Is Seidl's plan optimal for three particles with a Gaussian repulsion?

On a continuous line, the unit cells from x = 0 to 11 have constant densities ρ = A 0.1, B 0.2, C 0.25, D 0.35, E 0.4, F 0.4, G 0.4, H 0.35, J 0.25, K 0.2, L 0.1. Pairs at distance d repel with w = exp(−d²/64). V is the least mean repulsion of any plan, a joint distribution of the 3 positions with density ρ.

Bounds on V are rounded outwards (lower ones down, upper ones up), and percentages come from the printed numbers. Numbers after “at least” are rounded down, and those after “within” up, as is the constant κ.

With ∫xρ = 16.5 and ∫x²ρ = 110.500, the mean d² of a pair is at most (110.500 − 272.25/3) = 19.75, which would need a fixed centre of mass. As w is falling and convex in d², V ≥ 2.203.

The running totals of ρ are 0.1, 0.3, 0.55, 0.9, 1.3, 1.7, 2.1, 2.45, 2.7, 2.9, 3. Seidl's plan puts particles where they reach t, t + 1 and t + 2, for t uniform in (0, 1), moving linearly through
t | positions | repulsion, at the unrounded positions
0 | 0, 4.25, 6.75 | 2.152
0.1 | 1, 4.5, 7 | 2.303
0.3 | 2, 5, 7.57 | 2.386
0.45 | 2.6, 5.38, 8 | 2.419
0.55 | 3, 5.63, 8.4 | 2.419
0.7 | 3.43, 6, 9 | 2.386
0.9 | 4, 6.5, 10 | 2.303
1 | 4.25, 6.75, 11 | 2.152
Integrating over t gives V ≤ 2.3460774. The plan would be optimal if w were convex in d, but w is concave below d ≈ 5.66. The tangent at d = 8.97 stays under w down to 0, and using it on that stretch makes w convex and gives V ≥ 2.0780700. The two differ because neighbours come within 2.50.

A plan on cell centres becomes a continuous one, with the same distances, when all particles slide together across their cells. This one gives V ≤ 2.2958:
probability | cells | d | repulsion, rounded
0.1 | AGG | 6, 6, 0 | 0.5698 + 0.5698 + 1.0000 = 2.1396
0.2 | BGH | 5, 6, 1 | 0.6766 + 0.5698 + 0.9845 = 2.2309
0.25 | CFJ | 3, 6, 3 | 0.8688 + 0.5698 + 0.8688 = 2.3074
0.2 | DEK | 1, 6, 5 | 0.9845 + 0.5698 + 0.6766 = 2.2309
0.15 | DFH | 2, 4, 2 | 0.9394 + 0.7788 + 0.9394 = 2.6576
0.1 | EEL | 0, 6, 6 | 1.0000 + 0.5698 + 0.5698 = 2.1396

For a lower bound, take any plan and round each coordinate up or down at random, independently and without bias, to a mesh of spacing h. That adds a variance of h²/6 on average, so if w″ ≤ κ the repulsion rises by at most κh²/6 for each pair, or κh²/2 in all. Here w″ peaks at d² = 96, and κ = 0.014 suffices. Whatever the plan, each cell's weight goes equally to its ends, giving node occupations m. So for any potential u on the nodes, the rounded plan costs at least the mesh bound, Σmu + min(repulsion − Σu), minimized over all their configurations. For h = 1, with an optimal u rounded:
x = 0, 1, 2, 3, 4, 5, 6, 7, 8, 9, 10, 11: m = 0.05, 0.15, 0.225, 0.3, 0.375, 0.4, 0.4, 0.375, 0.3, 0.225, 0.15, 0.05; u = 0, 0.2116, 0.4206, 0.6128, 0.7647, 0.8561, 0.8561, 0.7647, 0.6128, 0.4206, 0.2116, 0
Rounded down, Σmu is 1.87883 and the minimum is 0.39849, with particles at 2, 6 and 8.

Finer meshes, with upper bounds from sliding plans across cells of side h (the best of which stands for V in gap/V), give
h | nodes | mesh bound | κh²/2, rounded up | V ≥ | V ≤ | gap/V | time
1 | 12 | 2.2773 | 0.0070 | 2.2703 | 2.2958 | 1.1% | 0.02 s
1/2 | 23 | 2.2838 | 0.0018 | 2.2820 | 2.2885 | 0.28% | 0.02 s
1/4 | 45 | 2.28579 | 0.00044 | 2.28535 | 2.28697 | 0.071% | 0.05 s
1/8 | 89 | 2.28626 | 0.00011 | 2.28615 | 2.28656 | 0.018% | 0.2 s
1/16 | 177 | 2.286382 | 0.000028 | 2.286354 | 2.286456 | 0.0045% | 0.8 s
1/32 | 353 | 2.2864109 | 0.0000069 | 2.2864040 | 2.2864294 | 0.0011% | 5 s

In the finest mesh plan, particles come as close as 0.031, and the centre of mass has variance 0.25, against 0.97 in Seidl's. A particle's mean distance to its nearest neighbour, by its cell, is (uncertified)
cell | A | B | C | D | E | F | G | H | J | K | L
Seidl's plan | 3.88 | 3.25 | 2.81 | 2.56 | 2.52 | 2.61 | 2.52 | 2.56 | 2.81 | 3.25 | 3.88
mesh plan | 6.12 | 4.75 | 3.19 | 1.44 | 0.64 | 2.11 | 0.64 | 1.44 | 3.19 | 4.75 | 6.12

The best of these bounds are 2.2864040 ≤ V ≤ 2.2864294, so Seidl's plan is too high by at least 2.6%. Changing the range in w = exp(−d²/s), and taking the better of the mesh h = 1/16 and the bounds from Seidl's plan:
s | V ≥ | V ≤ | Seidl's plan | which is
6.25 | 0.55831 | 0.55852 | 0.55852 | within 0.038%, but not proved optimal
25 | 1.6424 | 1.6427 | 1.6959 | too high by at least 3.2%
169 | 2.6874 | 2.6875 | 2.7224 | too high by at least 1.2%
576 | 2.9008 | 2.9009 | 2.9142 | too high by at least 0.45%